Certified correlations of a spin-½ Heisenberg strip with four sites, one pentagon and one pendant spin per cell

Each cell n ∈ ℤ has spins aₙ, bₙ, cₙ and dₙ of length ½ (ħ = 1), and

H = Σₙ [aₙ·bₙ + aₙ·cₙ + cₙ·aₙ₊₁ + 0.5 bₙ·bₙ₊₁ + cₙ·dₙ].

Bound the mean of O = cₙ·dₙ, averaged over n, in every ground state, and then other correlations.

Bounds, including those on probabilities, are rounded outwards (lower ones down, upper ones up). Widths and probabilities come from the printed bounds.

The spectrum of O runs from −0.75 to 0.25. A matrix-product state of bond dimension χ = 48 has energy at most U = −1.70867 per cell. A ground state of H is a trial state for H + tΣₙO, so if that operator's energy is at least L(t), then t⟨O⟩ ≥ L(t) − U.

For t = 2, that operator is the sum of the translates of

K = 0.5 a₁·b₁ + 0.5 a₂·b₂ + a₁·c₁ + c₁·a₂ + 0.5 b₁·b₂ + 3 c₁·d₁.

The sectors of K begin at −3.1413 for total spin 0, −2.889 for 1, −2.071 for 2 and 1.625 for 3. The lowest is a root of 512λ³ + 2624λ² + 2840λ − 1101. So ⟨O⟩ ≥ (−3.142 + 1.70867)/2 ≥ −0.717.

For t = −0.5, take

K = 0.5 a₁·b₁ + 0.5 a₂·b₂ + a₁·c₁ + c₁·a₂ + 0.5 b₁·b₂ + 0.5 c₁·d₁.

The sectors of K begin at −1.5 for total spin 0, −1.5 for 1, −0.791 for 2 and 1 for 3. So ⟨O⟩ ≤ (−1.5 + 1.70867)/(−0.5) ≤ −0.417.

Averaged over translations, any state's density matrix on the consecutive sites b₁, c₁, d₁, a₂, b₂, c₂, d₂, a₃, b₃, c₃, d₃ (written b₁…d₃) has equal marginals on its first and last seven spins. Minimizing the energy over all such matrices, at round values of t picked with hindsight from the optimization below, gives:

t | L(t) | ⟨O⟩
−0.2 | −1.5801 | ≤ −0.642
−0.1 | −1.6440 | ≤ −0.646
−0.05 | −1.6764 | ≤ −0.645
0.05 | −1.7420 | ≥ −0.667
0.1 | −1.7750 | ≥ −0.664
0.2 | −1.8418 | ≥ −0.666

With t optimized for each side (in places only coarsely), and shown rounded, the interval closes as follows. Each row rests on separate certificates, which are not printed. Widths are fractions of the operator's spectral range.

best cluster tried of each length, by L(0) | L(0) | best t found (lower, upper) | ⟨O⟩ | width | time
a₁…b₂ | −1.773 | 1.6, −0.50 | −0.716 to −0.417 | 30% | 0.05 s
a₁…c₂ | −1.744 | 1.285, −0.3148 | −0.711 to −0.475 | 24% | 0.06 s
b₁…a₃ | −1.720 | 0.523, −0.206 | −0.689 to −0.572 | 12% | 0.1 s
b₁…b₃ | −1.7114 | 0.26, −0.19 | −0.674 to −0.625 | 4.9% | 0.2 s
b₁…c₃ | −1.70950 | 0.14, −0.12 | −0.667 to −0.641 | 2.6% | 0.6 s
b₁…d₃ | −1.70903 | 0.10, −0.0841 | −0.664 to −0.647 | 1.7% | 7 s

Without any U, b₁…d₃ allows −0.75 to 0.25; with U = −0.977 (χ = 1), −0.75 to 0.222; with U = −1.586 (χ = 2), −0.747 to −0.399; with U = −1.6991 (χ = 4), −0.694 to −0.607; with U = −1.7076 (χ = 8), −0.671 to −0.638.

The same method bounds other means. The last two columns, from the density matrix that gives L(0) and from the trial state, are uncertified.

operator | spectral range | proved on b₁…d₃ | width | at L(0) | trial state
aₙ·bₙ | 1 | −0.659 to −0.641 | 1.8% | −0.650 | −0.651
aₙ·cₙ | 1 | −0.208 to −0.176 | 3.2% | −0.192 | −0.191
bₙ·bₙ₊₁ | 1 | −0.054 to −0.025 | 2.9% | −0.039 | −0.038
cₙ·dₙ | 1 | −0.664 to −0.647 | 1.7% | −0.655 | −0.656
bₙ·cₙ | 1 | 0.132 to 0.152 | 2.0% | 0.142 | 0.142
dₙ·aₙ₊₁ | 1 | 0.135 to 0.156 | 2.1% | 0.146 | 0.146
bₙ·dₙ | 1 | −0.204 to −0.167 | 3.7% | −0.185 | −0.186
bₙ·aₙ₊₁ | 1 | 0.011 to 0.036 | 2.5% | 0.024 | 0.024
dₙ·cₙ₊₁ | 1 | −0.055 to −0.024 | 3.1% | −0.039 | −0.044

These averages over n have consequences. The spins aₙ and bₙ are entangled for at least some n, as −0.641 < −0.25, the limit for separable states, and form a singlet with mean probability 89.1 to 90.9%. The spins cₙ and dₙ are entangled for at least some n, as −0.647 < −0.25, and form a singlet with mean probability 89.7 to 91.4%.